Local energies of the spin-(1, ½) Ising bond-alternating chain with single-ion anisotropy, a field along x and a field along z

Each cell n ∈ ℤ has spins aₙ and bₙ of lengths 1 and ½ (ħ = 1), and

H = Σₙ [−aᶻₙbᶻₙ − 0.25 (bᶻₙaᶻₙ₊₁ + aᶻₙ + bᶻₙ) + 0.25 (aᶻₙ)² − 0.75 (aˣₙ + bˣₙ)].

Bound the ground-state energy per cell, e, by Barta's inequality with Jastrow functions.

Bounds are rounded outwards (lower ones down, upper ones and ⟨H⟩ up). Gaps come from the printed bounds.

No off-diagonal element in the z basis is positive. The ground state is then nonnegative, so for any ψ > 0, e is an average of the local energy Hψ/ψ per cell over configurations, and at least its minimum. For spins of length s and z component m, put ψ = φ Π √binomial(2s, s + m). A step from m to m ± 1 then contributes s ∓ m in place of a square root. A pattern lists the sites in the order a₁, b₁, a₂, … and repeats. In patterns, +, 0 and − are m = 1, 0 and −1.

For φ = 1 the local energy is −1.875 on +↑, −0.375 on +↓, −1.25 on 0↑, −1 on 0↓, −1.5625 on +↑0↑ and −1.3125 on +↑0↓, and a search of all patterns finds nothing lower than −1.875.

For φ = Πₙ u^(aᶻₙ) v^(bᶻₙ) w^((aᶻₙ)²), lowering aᶻₙ multiplies φ by u⁻¹ w^(−2aᶻₙ + 1); lowering bᶻₙ, by v⁻¹ (with the values before the move).

pattern | local energy | at u = 3/2, v = 4/3, w = 5/4
+↑ | −0.75 − 0.75u⁻¹w⁻¹ − 0.375v⁻¹ | −1.43125
+↓ | 0.75 − 0.75u⁻¹w⁻¹ − 0.375v | −0.1500
0↑ | −0.125 − 0.375(u⁻¹w + v⁻¹ + uw) | −1.4219
0↓ | 0.125 − 0.375(u⁻¹w + v + uw) | −1.3906
−↓ | −0.375v − 0.75uw⁻¹ | −1.4000
+↑0↑ | −0.4375 − 0.375(u⁻¹w⁻¹ + v⁻¹) − 0.1875(u⁻¹w + uw) | −1.4266

Each piece of the local energy depends on at most two consecutive spins, so a configuration is a path through overlapping words, and the lowest is a cycle. The table shows a few, including the lowest from a search of them all, the pattern +↑, so e ≥ −1.43125.

For φ = Πₙ u^(aᶻₙ) v^(bᶻₙ) w^(2 aᶻₙbᶻₙ), lowering aᶻₙ multiplies φ by u⁻¹ w^(−2bᶻₙ); lowering bᶻₙ, by v⁻¹ w^(−2aᶻₙ).

pattern | local energy | at u = 3/2, v = 5/3, w = 4/3
+↑ | −0.75 − 0.75u⁻¹w⁻¹ − 0.375v⁻¹w⁻² | −1.2516
+↓ | 0.75 − 0.75u⁻¹w − 0.375vw² | −1.0278
0↑ | −0.125 − 0.375(u⁻¹w⁻¹ + v⁻¹ + uw) | −1.2875
0↓ | 0.125 − 0.375(u⁻¹w + v + uw⁻¹) | −1.2552
−↓ | −0.375vw⁻² − 0.75uw⁻¹ | −1.1953
+↓0↑ | 0.1875 − 0.1875(u⁻¹w⁻¹ + v⁻¹ + vw² + uw) − 0.375u⁻¹w | −1.2826
0↑0↓ | −0.1875(u⁻¹w⁻¹ + u⁻¹w + v⁻¹ + v + uw⁻¹ + uw) | −1.2714

With words of two spins, the search finds no cycle below the pattern 0↑, so e ≥ −1.2875.

A matrix-product state of bond dimension 8 gives e ≤ −1.225624. Each row below optimizes one factor for every product of z components of its type. Distances count places in the order above. The factors printed above were simplified, so a row of the same type can do better. A gap is the distance to −1.225624 as a fraction of that bound's depth below the infinite-temperature energy of 1/6.

products | factors | e ≥ | gap | some lowest patterns | ⟨H⟩ in ψ | time
one site | 3 | −1.418 | 14% | +↑, 0↑, 0↓ | −1.082 | 0.01 s
pairs, distance ≤ 1 | 5 | −1.242 | 1.2% | +↑, +↓, 0↑ | −1.2241 | 0.01 s
pairs, distance ≤ 2 | 7 | −1.2337 | 0.58% | +↑, 0↑, −↓ | −1.22484 | 0.03 s
pairs, distance ≤ 3 | 9 | −1.2331 | 0.54% | +↑, 0↑, −↓ | −1.22492 | 0.05 s
pairs, distance ≤ 4 | 11 | −1.2326 | 0.50% | −↓, +↑0↑, +↑+↑0↑ | −1.22518 | 0.2 s
pairs, distance ≤ 5 | 13 | −1.2325 | 0.49% | −↓, +↑+↓, +↑0↑ | not computed | 1 s
degree ≤ 4, distance ≤ 1 | 7 | −1.239 | 0.96% | +↑, +↓, 0↑ | −1.22472 | 0.04 s
degree ≤ 4, distance ≤ 2 | 17 | −1.2268 | 0.084% | +↑, 0↑, 0↓ | −1.22560 | 0.1 s

So local energies and that state give −1.2268 ≤ e ≤ −1.225624. The lower bound comes from the optimized factors of the row “degree ≤ 4, distance ≤ 2”, by a separate certificate that is not printed. For comparison, locally translation-invariant density matrices on five spins give e ≥ −1.225639 (0.2 s), a gap of 0.000015, which is 78 times narrower than the 0.001176 of local energies. Altogether, with those density matrices, −1.225639 ≤ e ≤ −1.225624.